Spectral gap of a quantum graph with eleven vertices and 18 wires

The wires are AB, AC, AD, AG, BE, BG, BH, CG, CH, CI, DF, DG, EH, EJ, FG, FI, IJ, JK of length 1. The Hamiltonian is −d²/dx², with ψ continuous and outgoing slopes that add up to zero at each vertex, so λ₁ = 0. Bound the gap λ₂. Does deleting a wire raise it or lower it?

Bounds are rounded outwards (lower ones down, upper ones up). Percentages and ratios come from the printed bounds.

Cutting JK disconnects the graph, so rearrangement compares it only with an interval of the same length 18 (Nicaise): λ₂ ≥ π²/324 ≥ 0.0304.

From above, take ψ linear on each wire, with A = −3, B = 0, C = −1, D = −4, E = 4, F = −3, G = −3, H = 1, I = 2, J = 8, K = 11.

wire | ℓ | ∫ψ′² | ∫ψ | ∫ψ²
AB | 1 | 9 | −3/2 | 3
AC | 1 | 4 | −2 | 13/3
AD | 1 | 1 | −7/2 | 37/3
AG | 1 | 0 | −3 | 9
BE | 1 | 16 | 2 | 16/3
BG | 1 | 9 | −3/2 | 3
BH | 1 | 1 | 1/2 | 1/3
CG | 1 | 4 | −2 | 13/3
CH | 1 | 4 | 0 | 1/3
CI | 1 | 9 | 1/2 | 1
DF | 1 | 1 | −7/2 | 37/3
DG | 1 | 1 | −7/2 | 37/3
EH | 1 | 9 | 5/2 | 7
EJ | 1 | 16 | 6 | 112/3
FG | 1 | 0 | −3 | 9
FI | 1 | 25 | −1/2 | 7/3
IJ | 1 | 36 | 5 | 28
JK | 1 | 9 | 19/2 | 91
all | 18 | 154 | 2 | 727/3

With its mean removed, λ₂ ≤ 154/(727/3 − 2²/18) = 1386/2179 ≤ 0.6361.

On all such functions, ∫ψ′² − 0.6∫ψ² has the diagonal (3.2, 3.2, 3.2, 2.4, 2.4, 2.4, 4, 2.4, 2.4, 2.4, 0.8) and the off-diagonals −1.1 for ℓ = 1. Of its pivots 3.20, 2.82, 2.77, 1.90, 1.95, 1.76, −3.40, 2.15, 2.21, 1.63, 0.057, one is negative, so these functions' gap exceeds 0.6. The rest of a general ψ vanishes at the vertices, adds its energy without a cross term, and costs at least π². By Cauchy–Schwarz, 1/λ₂ ≤ 1/0.6 + 1/π², so λ₂ ≥ 0.5656. Dividing the wires into equal elements, the same two arguments give:

length | nodes | lower | upper | width/upper | time
1 | 11 | 0.591 | 0.630 | 6.2% | 2 ms
1/2 | 29 | 0.5975 | 0.6068 | 1.5% | 3 ms
1/4 | 65 | 0.5987 | 0.6011 | 0.40% | 6 ms
1/8 | 137 | 0.59909 | 0.59967 | 0.097% | 10 ms

On a wire of length ℓ, a solution of energy k² is fixed by its end values, which allows an exact count. The number of levels below k² is Σ⌊kℓ/π⌋ plus the number of negative Gaussian pivots of the vertex matrix with diagonal Σ cot kℓ and off-diagonals −1/sin kℓ.

Here every kℓ is below π, so only the pivots count.

k | pivots, A to K | count
0.77407 | 4.09, 3.59, 3.52, 2.41, 2.47, 2.21, −5.14, 2.55, 2.74, 2.00, 3.0×10⁻⁵ | 1
0.77408 | 4.09, 3.59, 3.52, 2.41, 2.47, 2.21, −5.14, 2.55, 2.74, 2.00, −1.4×10⁻⁵ | 2

The count alone gives 0.599184 ≤ λ₂ ≤ 0.599200, and its lower bound is 20 times the first one.

Deleting a wire removes both a connection and some length. The same count is repeated for each wire that lies on a loop.

deleted | trial ψ at its vertices | new λ₂ ≥ | new λ₂ ≤ | change of midpoint
IJ | 2, 8 | 0.33730 | 0.33731 | −44%
FI | −3, 2 | 0.44035 | 0.44036 | −27%
BE | 0, 4 | 0.47719 | 0.47720 | −20%
EJ | 4, 8 | 0.37576 | 0.37577 | −37%
AB | −3, 0 | 0.54408 | 0.54409 | −9.2%
BG | 0, −3 | 0.53582 | 0.53583 | −11%
CI | −1, 2 | 0.50103 | 0.50104 | −16%
EH | 4, 1 | 0.53860 | 0.53861 | −10%
AC | −3, −1 | 0.57960 | 0.57961 | −3.3%
CG | −1, −3 | 0.57829 | 0.57830 | −3.5%
CH | −1, 1 | 0.53714 | 0.53715 | −10%
AD | −3, −4 | 0.62397 | 0.62398 | +4.1%
BH | 0, 1 | 0.58091 | 0.58092 | −3.1%
DF | −4, −3 | 0.59284 | 0.59285 | −1.1%
DG | −4, −3 | 0.62843 | 0.62844 | +4.9%
AG | −3, −3 | 0.62408 | 0.62409 | +4.2%
FG | −3, −3 | 0.60705 | 0.60706 | +1.3%

Among these, the largest rise is 4.9%, for DG, and the largest fall is 44%, for IJ.